Certified correlations of the spin-½ Heisenberg meta-phenylene chain

Each cell n ∈ ℤ has spins aₙ, bₙ, cₙ, dₙ, fₙ and gₙ of length ½ (ħ = 1), and

H = Σₙ [aₙ·bₙ + bₙ·cₙ + cₙ·fₙ + fₙ·gₙ + aₙ·dₙ + dₙ·gₙ − 0.5 gₙ·aₙ₊₁].

Bound the mean of O = bₙ·cₙ, averaged over n, in every ground state, and then other correlations.

Bounds, including those on probabilities, are rounded outwards (lower ones down, upper ones up). Widths and probabilities come from the printed bounds.

The spectrum of O runs from −0.75 to 0.25. A matrix-product state of bond dimension χ = 48 has energy at most U = −2.8217 per cell. A ground state of H is a trial state for H + tΣₙO, so if that operator's energy is at least L(t), then t⟨O⟩ ≥ L(t) − U.

For t = 0.25, that operator is the sum of the translates of

K = a₂·b₂ + 1.25 b₂·c₂ + c₂·f₂ + f₂·g₂ + a₂·d₂ + d₂·g₂ − 0.25 g₁·a₂ − 0.25 g₂·a₃.

The lowest sectors of K begin at −2.937 for total spin 0, −2.952 for 1 and −2.277 for 2. So ⟨O⟩ ≥ (−2.952 + 2.8217)/0.25 ≥ −0.522.

For t = −0.25, take

K = a₂·b₂ + 0.75 b₂·c₂ + c₂·f₂ + f₂·g₂ + a₂·d₂ + d₂·g₂ − 0.25 g₁·a₂ − 0.25 g₂·a₃.

The lowest sectors of K begin at −2.705 for total spin 0, −2.7193 for 1 and −2.091 for 2. So ⟨O⟩ ≤ (−2.720 + 2.8217)/(−0.25) ≤ −0.406.

Averaged over translations, any state's density matrix on the consecutive sites a₁, b₁, c₁, d₁, f₁, g₁, a₂, b₂, c₂, d₂, f₂ (written a₁…f₂) has equal marginals on its first and last five spins. Minimizing the energy over all such matrices, at round values of t picked with hindsight from the optimization below, gives:

t | L(t) | ⟨O⟩
−0.2 | −2.7375 | ≤ −0.421
−0.1 | −2.7801 | ≤ −0.416
−0.05 | −2.8025 | ≤ −0.384
0.1 | −2.8735 | ≥ −0.518
0.2 | −2.9240 | ≥ −0.512
0.5 | −3.088 | ≥ −0.533

With t optimized for each side (in places only coarsely), and shown rounded, the interval closes as follows. Each row rests on separate certificates, which are not printed. Widths are fractions of the operator's spectral range.

best cluster tried of each length, by L(0) | L(0) | best t found (lower, upper) | ⟨O⟩ | width | time
a₁…a₂ | −2.840 | 0.407, −0.349 | −0.557 to −0.362 | 20% | 0.5 s
g₁…a₃ | −2.8272 | 0.21, −0.194 | −0.520 to −0.411 | 11% | 0.2 s
f₁…a₃ | −2.8272 | 0.21, −0.194 | −0.520 to −0.411 | 11% | 0.2 s
g₁…c₃ | −2.8259 | 0.186, −0.168 | −0.513 to −0.419 | 9.4% | 0.7 s
a₁…f₂ | −2.8255 | 0.17, −0.20 | −0.512 to −0.421 | 9.1% | 12 s

Without any U, a₁…f₂ allows −0.75 to 0.25; with U = −1.62499 (χ = 1), −0.75 to 0.25; with U = −2.323 (χ = 2), −0.75 to 0.092; with U = −2.774 (χ = 4), −0.616 to −0.291.

The same method bounds other means. The last two columns, from the density matrix that gives L(0) and from the trial state, are uncertified.

operator | spectral range | proved on a₁…f₂ | width | at L(0) | trial state
aₙ·bₙ | 1 | −0.504 to −0.412 | 9.2% | −0.460 | −0.462
bₙ·cₙ | 1 | −0.512 to −0.421 | 9.1% | −0.468 | −0.467
aₙ·dₙ | 1 | −0.508 to −0.416 | 9.2% | −0.464 | −0.464
gₙ·aₙ₊₁ | 1 | 0.051 to 0.115 | 6.4% | 0.084 | 0.072
cₙ·dₙ | 1 | −0.268 to −0.190 | 7.8% | −0.229 | −0.230
dₙ·fₙ | 1 | 0.191 to 0.222 | 3.1% | 0.208 | 0.208
aₙ·cₙ | 1 | 0.190 to 0.221 | 3.1% | 0.207 | 0.206
fₙ·aₙ₊₁ | 1 | −0.117 to −0.030 | 8.7% | −0.072 | −0.055
bₙ·fₙ | 1 | 0.193 to 0.223 | 3.0% | 0.209 | 0.208

These averages over n have consequences. The spins aₙ and bₙ are entangled for at least some n, as −0.412 < −0.25, the limit for separable states, and form a singlet with mean probability 66.2 to 75.4%. The spins bₙ and cₙ are entangled for at least some n, as −0.421 < −0.25, and form a singlet with mean probability 67.1 to 76.2%. The spins aₙ and dₙ are entangled for at least some n, as −0.416 < −0.25, and form a singlet with mean probability 66.6 to 75.8%.